Bounds on the charge dispersion of a superconducting island with Josephson energy −12 cos φ − 4 cos 3φ − 6 cos 4φ

A superconducting island has H = 4(n − g)² + V in units of its charging energy e²/2C, with V = −12 cos φ − 4 cos 3φ − 6 cos 4φ. The phase φ has period 2π, and n = −i d/dφ counts Cooper pairs, with no cut-off. The offset charge is g. Bound the charge dispersion, Δ, which is the ground energy at g = ½ minus that at g = 0.

Bounds, including derived ones, are rounded outwards (lower ones down, upper ones up). The relative width of Δ's interval comes from the printed numbers.

Gauging g away makes ψ periodic at g = 0 and antiperiodic at g = ½. Let E₀ be the lowest periodic level, and E₊ and E₋ the lowest even and odd antiperiodic ones, so that Δ = min(E₊, E₋) − E₀. In z = cos φ, V = −48z⁴ − 16z³ + 48z² − 6. Each of these states has the sign of a known function G, so μₜ = ∫zᵗ Gψ dφ are moments of a positive measure (Handy and Bessis). Write (H − E)Gh = GR, with primes for d/dz. Then ∫GRψ = 0 for h = zᵗ is their recursion, and their Hankel minors are nonnegative.
For E₀, with G = 1 and μ₀ = 1:
  R = (4z² − 4)h″ + 4zh′ + (−48z⁴ − 16z³ + 48z² − 6 − E)h
  −48μₜ₊₄ − 16μₜ₊₃ + 48μₜ₊₂ + [2(2t² − 3) − E]μₜ − 4t(t − 1)μₜ₋₂ = 0
  μ₄ = (−6 − E + 48μ₂ − 16μ₃)/48
  μ₅ = (6 + E − 6μ₁ − 3Eμ₁ − 48μ₂ + 160μ₃)/144
  μ₆ = (−132 − 10E + 6μ₁ + 3Eμ₁ + 570μ₂ − 9Eμ₂ − 304μ₃)/432
  μ₂μ₄ − μ₃² = (−6μ₂ − Eμ₂ + 48μ₂² − 16μ₂μ₃ − 48μ₃²)/48 ≥ 0
For E₊, with G = cos(φ/2) and μ₀ = 1:
  R = (4z² − 4)h″ + (8z − 4)h′ + (−48z⁴ − 16z³ + 48z² − 5 − E)h
  −48μₜ₊₄ − 16μₜ₊₃ + 48μₜ₊₂ + [(4t² + 4t − 5) − E]μₜ − 4tμₜ₋₁ − 4t(t − 1)μₜ₋₂ = 0
  μ₄ = (−5 − E + 48μ₂ − 16μ₃)/48
  μ₅ = (−7 + E + 9μ₁ − 3Eμ₁ − 48μ₂ + 160μ₃)/144
  μ₆ = (−110 − 10E − 81μ₁ + 3Eμ₁ + 651μ₂ − 9Eμ₂ − 304μ₃)/432
  μ₂μ₄ − μ₃² = (−5μ₂ − Eμ₂ + 48μ₂² − 16μ₂μ₃ − 48μ₃²)/48 ≥ 0
For E₋, with G = sin(φ/2) and μ₀ = 1:
  R = (4z² − 4)h″ + (8z + 4)h′ + (−48z⁴ − 16z³ + 48z² − 5 − E)h
  −48μₜ₊₄ − 16μₜ₊₃ + 48μₜ₊₂ + [(4t² + 4t − 5) − E]μₜ + 4tμₜ₋₁ − 4t(t − 1)μₜ₋₂ = 0
  μ₄ = (−5 − E + 48μ₂ − 16μ₃)/48
  μ₅ = (17 + E + 9μ₁ − 3Eμ₁ − 48μ₂ + 160μ₃)/144
  μ₆ = (−134 − 10E + 63μ₁ + 3Eμ₁ + 651μ₂ − 9Eμ₂ − 304μ₃)/432
  μ₂μ₄ − μ₃² = (−5μ₂ − Eμ₂ + 48μ₂² − 16μ₂μ₃ − 48μ₃²)/48 ≥ 0

An h with R > 0 contradicts this, and so excludes E. For G = 1 and E = −8.2,
  h = −z⁶ − z⁵ − 0.5z² − 1.3z − 0.3
  h′ = −6z⁵ − 5z⁴ − z − 1.3
  h″ = −30z⁴ − 20z³ − 1
  R = 48z¹⁰ + 64z⁹ − 32z⁸ − 48z⁷ − 122.2z⁶ − 31.8z⁵ + 131.2z⁴ + 22.4z³ − 23.5z² − 8.06z + 3.34
R is positive for −1 < z < 1, with minimum 0.14 at z ≈ 0.356. Here h changes sign at z ≈ −0.255. Kept only where h < 0, so that hR < 0, the test function is a trial state of energy below E, so E₀ < −8.2.
For G = cos(φ/2) and E = −9.7,
  h = z⁶ + 0.5z³ + 0.2z² + 0.3z + 0.88
  h′ = 6z⁵ + 1.5z² + 0.4z + 0.3
  h″ = 30z⁴ + 3z + 0.4
  R = −48z¹⁰ − 16z⁹ + 48z⁸ − 24z⁷ + 155.1z⁶ − 17.6z⁵ − 157.44z⁴ + 26.67z³ + 41.98z² − 9.79z + 1.336
R is positive for −1 < z < 1, with minimum 0.12 at z ≈ 0.778. As h > 0 too, the local energy E + R/h exceeds E, and E₊ > −9.7 (Barta).
The table has the best bounds found as more moments are used, each with an exactly checked h. Diagonalization guides the search for E.

moments up to | E₀ | E₊ | E₋ | Δ | seconds
z⁴ | [−22.1, 13.6] | [−21.1, 14.6] | [−21.1, 14.5] | ≤ 36.6 | 0.1
z⁶ | [−17.2, 2.8] | [−15.1, 2.0] | [−9.3, 8.0] | ≤ 19.2 | 0.1
z⁸ | [−11.5, −4.3] | [−10.8, −6.0] | [−0.5, 5.0] | ≤ 5.5 | 0.1
z¹⁰ | [−9.8, −8.5] | [−9.52, −8.70] | [2.15, 2.67] | ≤ 1.1 | 0.1
z¹² | [−9.24, −9.06] | [−9.192, −9.09] | [2.39, 2.53] | ≤ 0.15 | 0.1
z¹⁶ | [−9.1503, −9.1485] | [−9.14756, −9.14672] | [2.4677, 2.4690] | [0.00094, 0.00358] | 0.2
z²⁰ | [−9.1493626, −9.1493543] | [−9.1471617, −9.1471579] | [2.4683914, 2.4683968] | [0.0021926, 0.0022047] | 0.3
z²⁴ | [−9.14935849, −9.14935845] | [−9.14715988, −9.14715986] | [2.46839425, 2.46839428] | [0.00219857, 0.00219863] | 0.5

The last interval for Δ has a width of 2.7×10⁻⁵ times its midpoint. At g = ½ the ground state is even about φ = 0 in this gauge, and the first excitation energy lies in [11.61555411, 11.61555416].

The same method gives Δ as the capacitance is scaled, with V and the unit of energy kept. The factor 3 was not tried, as diagonalization gives too small a Δ there.

factor | Δ
0.5 | [0.0781806, 0.0781820]
1 | [0.00219857, 0.00219863]
2 | [0.0000086381, 0.0000086396]